Relaxation rate of a facilitated spin chain with additive rates

In equilibrium the sites of an infinite chain independently hold 0 or 1, with probabilities 1/4 and 3/4. Site i is redrawn at a rate equal to the number of the sets {i − 2, i + 2}, {i − 1, i + 1}, {i − 1, i + 2} and {i + 1, i + 2} that hold only 1's. Bound the generator's gap Δ.

All bounds are rounded outwards (lower ones down, upper ones up). The percentage width comes from the printed bounds, as does the percentage after “at least”, which is rounded down.

Minus the generator is H = Σhᵢ, where hᵢ = g(1 − average over site i), and the rate g depends on the context, which is written with a dot for that site. A site with 11 on its right is always mobile, so that string can spread to free any site, and only constants are invariant.

On 2 free sites (in parentheses) between fixed ones, the slowest blocks of H are
00(00,01,10,11)11 (and 1 more with this spectrum): [[3,−3,0,0], [−1,4,0,−3], [0,0,9,−9], [0,−1,−3,4]]/4, characteristic polynomial x(8x³ − 40x² + 53x − 18), eigenvalues 0, 0.527, 1.38, 3.09
00(01,10,11)10: [[3,0,−3], [0,3,−3], [−1,−1,2]]/4, eigenvalues 0, 3/4, 5/4
00(10,11)01 (and 3 more with this spectrum): [[3,−3], [−1,1]]/4, eigenvalues 0, 1
01(00,01,10,11)01 (and 2 more with this spectrum): [[3,−3,0,0], [−1,4,0,−3], [0,0,6,−6], [0,−1,−2,3]]/4, characteristic polynomial x(16x³ − 64x² + 75x − 24), eigenvalues 0, 0.523, 1.35, 2.13
10(00,01,10,11)11: [[6,−3,−3,0], [−1,7,0,−6], [−1,0,10,−9], [0,−2,−3,5]]/4, characteristic polynomial x(x − 2)(8x² − 40x + 41), eigenvalues 0, (10 − 3√2)/4, 2, (10 + 3√2)/4
11(00,01,10,11)10: [[6,0,−6,0], [0,12,0,−12], [−2,0,5,−3], [0,−4,−1,5]]/4, characteristic polynomial x(8x³ − 56x² + 107x − 48), eigenvalues 0, 0.648, 2.27, 4.09

On 3 free sites, the slowest blocks of H are
00(000,001,010,011,100,101,110,111)11: [[3,−3,0,0,0,0,0,0], [−1,4,0,−3,0,0,0,0], [0,0,9,−9,0,0,0,0], [0,−1,−3,7,0,0,0,−3], [0,0,0,0,9,−6,−3,0], [0,0,0,0,−2,11,0,−9], [0,0,0,0,−1,0,13,−12], [0,0,0,−1,0,−3,−4,8]]/4, eigenvalues 0, 0.344, 0.750, 1.40, 2.04, …
00(001,010,011,100,101,110,111)10: [[3,0,−3,0,0,0,0], [0,3,−3,0,0,0,0], [−1,−1,5,0,0,0,−3], [0,0,0,3,0,−3,0], [0,0,0,0,9,0,−9], [0,0,0,−1,0,4,−3], [0,0,−1,0,−3,−1,5]]/4, characteristic polynomial x(4x − 3)(1024x⁵ − 7424x⁴ + 18944x³ − 21184x² + 10188x − 1701), eigenvalues 0, 0.375, 0.590, 3/4, 1.38, …
10(001,010,011,100,101,110,111)01: [[3,0,0,0,−3,0,0], [0,3,−3,0,0,0,0], [0,−1,7,0,0,0,−6], [0,0,0,3,−3,0,0], [−1,0,0,−1,5,0,−3], [0,0,0,0,0,6,−6], [0,0,−2,0,−1,−2,5]]/4, characteristic polynomial x(4x − 3)(4x − 7)(64x⁴ − 352x³ + 616x² − 396x + 81), eigenvalues 0, 0.405, 0.693, 3/4, 1.62, …

Upper bounds. A test function Σₓe^(ikx)uₓ gives Δ ≤ f/S, its Dirichlet form over its variance, per site. Below, [w] is 1 where the string w occurs and 0 elsewhere. For u = [000000] at k = 0, f sums probability × rate × |change|² over one direction of each move that contributes: 00000(1→0)11 27/65536 × 1/4 × 1. S is the Fourier sum of the covariances at all distances, and both come from unrounded values. The best few distinct bounds from each length of string, with k the best multiple of π/2 or π/3 for each u:
u | mean | covariance at distance 0, 1, … | k | S | f | Δ ≤
[0] | 1/4 | 3/16 | 0 | 3/16 | 27/64 | 9/4
[00] | 1/16 | 15/256, 3/256 | 0 | 21/256 | 243/2048 | 81/56
[01] | 3/16 | 39/256, −9/256 | π | 57/256 | 1053/2048 | 351/152
[000] | 1/64 | 63/4096, 15/4096, 3/4096 | 0 | 99/4096 | 27/2048 | 6/11
[100] | 3/64 | 183/4096, −9/4096, −9/4096 | π/2 | 201/4096 | 189/2048 | 126/67
[0000] | 1/256 | 255/65536, 63/65536, 15/65536, 3/65536 | 0 | 417/65536 | 27/16384 | 36/139
[00000] | 1/1024 | 0.000976, 0.000243, 0.0000601, 0.0000143, … | 0 | 1695/1048576 | 27/65536 | 144/565
[000000] | 1/4096 | 0.000244, 0.0000610, 0.0000152, 3.76×10⁻⁶, … | 0 | 6813/16777216 | 27/262144 | 192/757
Optimizing u on 2, 3, 7, 9 sites (2, 4, 64, 256 parameters, 0.4 s) gives Δ ≤ 1.40, 0.519, 0.173, 0.158 at k = 0.

Lower bounds. Let εₘ be the least nonzero level of m consecutive terms with the worst fixed boundary. Terms more than 2 apart commute, so their products are ≥ 0, and ‖h‖ ≤ 4. Squaring the block and adding its translates, as Knabe did, then gives Δ ≥ (mεₘ − 2² × 4)/(m − 2), which no length below makes positive. More flexibly, a semidefinite program makes Σᵢⱼhᵢhⱼ/(m − |i − j|) − γΣhᵢ/m + Y⊗1 − 1⊗Y ≥ 0 on the block, where Y acts on the excited states of m − 1 terms, within each class of strings that they connect. Over all translates Y cancels and only distant products are missing, so H² ≥ γH and Δ ≥ γ.
m | largest matrix | εₘ ≥ | that boundary | unknowns in Y | γ | seconds
3 | 8 | 0.3439 | 00…11 | 61 | 0.00358 | 0.1
4 | 16 | 0.2604 | 00…11 | 311 | 0.108 | 0.2
5 | 32 | 0.2183 | 00…11 | 1359 | 0.126 | 1
6 | 64 | 0.1941 | 00…11 | 5671 | 0.129 | 31
7 | 128 | 0.1788 | 00…11 | – | not run | 0.1
8 | 256 | 0.1685 | 00…11 | – | not run | 0.3

What mattered at m = 5. Each version of that inequality is limited by a worst block state (uncertified), whose products at distance 0, 1, … add up to about the best γ, in units of its energy. With Y = 0 it has 21, 35, 30, 9, 5% of its energy on successive terms, whereas Y forces equal shares.
version | % of its energy in the leading contexts | products by distance | γ
Y = 0 | 00·11: 88, 01·11: 7, 11·11: 2, 01·01: 1, the rest: 2 | 1.202, −0.565, −0.818, 0.038, 0.003 | none
no products beyond distance 2 | 00·11: 89, 01·11: 2, 11·11: 2, 10·01: 2, the rest: 5 | 1.1311, −0.6011, −0.4546 | 0.0753
full | 00·11: 94, 01·11: 2, 01·01: 1, 11·11: 1, the rest: 2 | 1.074, −0.629, −0.345, 0.023, 0.004 | 0.126

So 0.129 ≤ Δ ≤ 0.158, a width of 18% of the upper bound. The level ε₈ exceeds Δ by at least 6.6%.